The order of the low levels of two electrons on charges 5/2 and 3/2 at R = 0.6 bohr

Two electrons move in the continuum around fixed point charges: X(1) and X(2) are a distance R apart, where R = 0.6. In atomic units Ĥ = h₁ + h₂ + 1/r₁₂, with h = −∇²/2 − (5/2)/r_X(1) − (3/2)/r_X(2). Energies omit the Coulomb energy among the centres, (15/4)/0.6 = 6.25. The point group is C∞v, of whose rotations about the z axis only multiples of 45° are used to sort the states. Levels are numbered 1¹Σ⁺, 2¹Σ⁺, … in each sector. How much of their order can be proved?

Bounds are rounded outwards (lower ones down, upper ones up). Gaps come from the printed numbers.

The states of h below −0.41 are counted by the eigenvalues above 1 of its Birman–Schwinger kernel. Expanding that in 1300 Sturmians, with a bound on the rest, shows that eigenvalue number 31 is at most 0.909, so there are only 30: 10×σ + 6×π + 3×δ + φ. Gaussian orbitals |i⟩ approximate those, and 5×σ + 3×π + δ more allow for correlation. Bounds on their residuals prove h ≥ Σ eᵢ|i⟩⟨i| − 0.41(1 − P), where P projects on all 43. These are the main ones used below, with their radius about the centre of charge, their mean inverse distance from each kind of centre (which shows where they sit) and their e:

orbital | √⟨r²⟩ | ⟨1/r_X(1)⟩ | ⟨1/r_X(2)⟩ | e
1σ | 0.601 | 2.62 | 1.92 | −5.628
2σ | 1.19 | 1.22 | 1.37 | −2.316
1π | 1.47 | 0.90 | 0.86 | −1.871
3σ | 1.94 | 0.79 | 0.69 | −1.660
4σ | 3.1 | 0.49 | 0.53 | −0.969
5σ | 2.7 | 0.46 | 0.46 | −0.906
2π | 2.8 | 0.45 | 0.45 | −0.896
1δ | 2.9 | 0.43 | 0.43 | −0.875
3π | 3.5 | 0.41 | 0.40 | −0.851
6σ | 4.1 | 0.38 | 0.35 | −0.784

Without repulsion a configuration has its bare energy, the sum of its e. A state with an electron outside P is only known to lie above −5.628 − 0.41 = −6.038, a ceiling on every bound from these orbitals. Bazley's projection restores part of the repulsion: by Cauchy–Schwarz, 1/r₁₂ is at least the operator that is (Q r₁₂ Q)⁻¹ on a set Q of configurations and 0 elsewhere, so that replacement lowers every level. Here Q holds all 1849 products, and the true Ĥ in the same space gives upper bounds (23 s). Each gap is relative to the level's distance below the one-electron ion at −5.627.

level | leading configuration (uncertified) | its bare energy | lower | upper | gap
1¹Σ⁺ | (1σ)² 98% | −5.628 − 5.628 = −11.256 | −9.703 | −9.619 | 2.1%
1³Σ⁺ | 1σ 2σ 97% | −5.628 − 2.316 = −7.944 | −7.107 | −7.095 | 0.82%
2¹Σ⁺ | 1σ 2σ 88% | −5.628 − 2.316 = −7.944 | −6.909 | −6.865 | 3.6%
1³Π | 1σ 1π 95% | −5.628 − 1.871 = −7.499 | −6.776 | −6.767 | 0.79%
2³Σ⁺ | 1σ 3σ 95% | −5.628 − 1.660 = −7.288 | −6.714 | −6.707 | 0.65%
1¹Π | 1σ 1π 89% | −5.628 − 1.871 = −7.499 | −6.699 | −6.678 | 2.0%
3¹Σ⁺ | 1σ 3σ 89% | −5.628 − 1.660 = −7.288 | −6.640 | −6.621 | 1.9%
3³Σ⁺ | 1σ 4σ 85% | −5.628 − 0.969 = −6.597 | −6.214 | −6.204 | 1.7%
4¹Σ⁺ | 1σ 4σ 68% | −5.628 − 0.969 = −6.597 | −6.176 | −6.156 | 3.8%
4³Σ⁺ | 1σ 5σ 83% | −5.628 − 0.906 = −6.534 | −6.142 | −6.130 | 2.4%
5¹Σ⁺ | 1σ 5σ 83% | −5.628 − 0.906 = −6.534 | −6.141 | −6.128 | 2.6%
2³Π | 1σ 2π 43% | −5.628 − 0.896 = −6.524 | −6.138 | −6.128 | 2.0%
2¹Π | 1σ 2π 84% | −5.628 − 0.896 = −6.524 | −6.136 | −6.125 | 2.2%
3³Π | 1σ 3π 41% | −5.628 − 0.851 = −6.479 | −6.134 | −6.125 | 1.8%
1³Δ | 1σ 1δ 85% | −5.628 − 0.875 = −6.503 | −6.128 | −6.118 | 2.0%
1¹Δ | 1σ 1δ 85% | −5.628 − 0.875 = −6.503 | −6.127 | −6.117 | 2.0%
5³Σ⁺ | 1σ 6σ 84% | −5.628 − 0.784 = −6.412 | −6.115 | −6.107 | 1.7%
3¹Π | 1σ 3π 70% | −5.628 − 0.851 = −6.479 | −6.114 | −6.102 | 2.5%

The same calculation puts every other level at −6.095 or above, so exactly 5·1 + 4·2 + 5·3 + 4·6 = 52 states lie lower, counting each level's spin and spatial degeneracy. The proved order is 1¹Σ⁺ < 1³Σ⁺ < 2¹Σ⁺ < 1³Π < 2³Σ⁺ < 1¹Π < 3¹Σ⁺ < 3³Σ⁺ < 4¹Σ⁺ < {4³Σ⁺, 5¹Σ⁺, 2³Π, 2¹Π, 3³Π, 1³Δ, 1¹Δ} < {5³Σ⁺, 3¹Π}, with chains of overlapping enclosures in braces. Within braces, 4³Σ⁺ lies below 1³Δ and 1¹Δ; 5¹Σ⁺ and 2³Π lie below 1¹Δ. Repulsion puts 2³Σ⁺ below 1¹Π, although 1σ 3σ starts 0.211 above 1σ 1π.

Separate Temple–Lehmann bounds with correlated Gaussians narrow 1¹Σ⁺ to [−9.62513739, −9.62513346], 1³Σ⁺ to [−7.096942, −7.096746] and 1³Π to [−6.768243, −6.768091].

Where one configuration makes up at least half of both a triplet and a singlet of the same symmetry, the best of these enclosures test Hund's rule. The means are those of the pure configuration in each spin:

configuration | levels | ⟨r₁₂⟩ | ⟨1/r₁₂⟩ | singlet − triplet | lower level
1σ 2σ | 1³Σ⁺, 2¹Σ⁺ | 1.33, 1.11 | 0.894, 1.25 | [0.187746, 0.231942] | triplet
1σ 1π | 1³Π, 1¹Π | 1.52, 1.40 | 0.784, 0.947 | [0.069091, 0.090243] | triplet
1σ 3σ | 2³Σ⁺, 3¹Σ⁺ | 1.90, 1.86 | 0.616, 0.750 | [0.067, 0.093] | triplet
1σ 4σ | 3³Σ⁺, 4¹Σ⁺ | 2.95, 2.92 | 0.427, 0.490 | [0.028, 0.058] | triplet
1σ 5σ | 4³Σ⁺, 5¹Σ⁺ | 2.62, 2.62 | 0.453, 0.461 | [−0.011, 0.014] | undecided
1σ 1δ | 1³Δ, 1¹Δ | 2.73, 2.73 | 0.430, 0.434 | [−0.009, 0.011] | undecided